Density-matrix conditions for a Möbius ladder with 4 rungs in the Hubbard model

The eight sites have one orbital each, and the 12 bonds are 1–2–…–8, 1–5, 1–8, 2–6, 3–7 and 4–8. The Hamiltonian is H = −t Σ hᵢⱼ + U Σ nᵢ↑nᵢ↓, where hᵢⱼ = Σσ (c†ᵢσ cⱼσ + h.c.) hops along a bond. Here t = 1 and U = 4, so energies are in units of t.

We bound E₀, the lowest energy of this finite lattice model with eight electrons and any spin, by minimizing ⟨H⟩ under conditions that every two-electron density matrix obeys. The dual solutions are verified in interval arithmetic.

Bounds are rounded outwards (lower ones down, upper ones up). Gaps, gains and their percentages come from the printed numbers.

The one-electron levels are −3, −1 (twice), −0.414 (twice), 1 and 2.414 (twice), so eight free electrons leave an open shell, with two in the two orbitals at −0.414. The best determinant found, which breaks spin symmetry with |n↑ − n↓| up to 0.79, gives E₀ ≤ −4.390 and a Lanczos vector of spin 0 over 4900 determinants gives E₀ ≤ −5.278, a correlation energy of 0.888.

Averaged over spin rotations and the 16 permutations of the sites that preserve H, the one- and two-electron density matrices have 100 distinct entries, which fix ⟨H⟩ and are tied by ⟨Σnᵢ⟩ = 8 and ⟨c†c(Σnᵢ − 8)⟩ = 0. Condition D asks for ⟨A†A⟩ ≥ 0 for every combination A of products cc, which gives blocks of 36 singlet and 28 triplet pairs. Alone, it lets all 28 electron pairs take the ground state of two electrons with the one-body terms divided by 7. That energy is at least −0.7703 for a singlet and −0.5715 for a triplet, so E₀ ≥ 28×(−0.7703) = −21.5684. This puts 7.18 electrons in one orbital.

Q does the same for c†c†, and G for c†c less a constant, with 64 charge and 64 spin operators. T1 and T2 ask for ⟨A†A + AA†⟩ ≥ 0 with A made of ccc or of c†cc, in which three-electron terms cancel; T2 has 512 spin-½ and 224 spin-3/2 operators. Symmetry splits the blocks further.

conditions | largest block | seconds | E₀ ≥ | gap/correlation energy
DQ | 12 | 0.06 | −7.291 | 227%
DG | 16 | 0.1 | −6.113 | 94%
DQG | 16 | 0.1 | −6.027 | 84%
DQG + T1 | 42 | 0.3 | −5.684 | 46%
DQG + T2 terms within a bond | 20 | 0.1 | −6.027 | 84%
DQG + T2 terms on any two sites | 44 | 0.2 | −5.922 | 73%
DQG + T1 + T2 | 128 | 2.6 | −5.551 | 31%

The optima found violate the missing conditions by these lowest eigenvalues, for A with a unit vector of coefficients over distinct products of spin orbitals.

optimum | Q (singlet, triplet) | G (charge, spin) | T1 (spin ½, 3/2) | T2 (spin ½, 3/2)
D | −2.7, −2.7 | −3.0, −22 | −2.8, −2.8 | −22, −22
DQ | imposed | −0.30, −0.36 | −0.16, −0.11 | −0.48, −0.43
DG | −0.081, ≥ 0 | imposed | −0.13, −0.034 | −0.21, −0.079
DQG | imposed | imposed | −0.098, −0.060 | −0.12, −0.082
DQG + T1 | imposed | imposed | imposed | −0.017, −0.022

A most violated T2 operator at the DQG optimum has 0.2%, 46.6% and 53.2% of its weight on one, two and three sites. Of the 0.476 that T1 and T2 gain together, T1 alone brings 72% and T2 within bonds 0%. Taking one block out of DQG lowers its unrounded bound by 0.269 for G's spin block, 0.086 for Q's singlets, 0.071 for G's charge block, 0.069 for D's singlets and 0.005 for D's triplets, and by under 0.001 for Q's triplets. Some of the uncertified optimal moments compare with the symmetry-averaged trial state's as follows.

moment | DQ | DQG | all five | trial state
⟨n₁↑n₁↓⟩ | 0.061 | 0.090 | 0.098 | 0.098
⟨h₁₂⟩ | 0.742 | 0.728 | 0.715 | 0.685
⟨h₁₅⟩ | 0.828 | 0.767 | 0.741 | 0.730
⟨S₁·S₂⟩ | −0.313 | −0.177 | −0.189 | −0.211
⟨S₁·S₅⟩ | −0.332 | −0.177 | −0.229 | −0.338
natural occupation 3 | 1.779 | 1.681 | 1.609 | 1.550
natural occupation 4 | 1.049 | 1.078 | 1.104 | 1.108
natural occupation 5 | 1.049 | 1.078 | 1.104 | 1.108
natural occupation 6 | 0.221 | 0.283 | 0.376 | 0.479

As the electron number N varies, the first three rungs give these lower bounds.

N | best determinant | trial spin | E₀ ≤ | DQ | DG | DQG | last gap/correlation energy
4 | −6.661 | 0 | −7.091 | −7.545 | −7.216 | −7.212 | 28%
5 | −6.578 | 1/2 | −7.216 | −8.140 | −7.714 | −7.641 | 67%
6 | −6.328 | 0 | −7.304 | −8.576 | −7.805 | −7.736 | 44%
7 | −5.376 | 1/2 | −6.358 | −8.293 | −7.309 | −7.219 | 88%
8 | −4.390 | 0 | −5.278 | −7.291 | −6.113 | −6.027 | 84%
9 | −1.839 | 1/2 | −2.971 | −5.098 | −4.060 | −3.797 | 73%
10 | 0.786 | 0 | −0.510 | −1.977 | −1.362 | −0.775 | 20%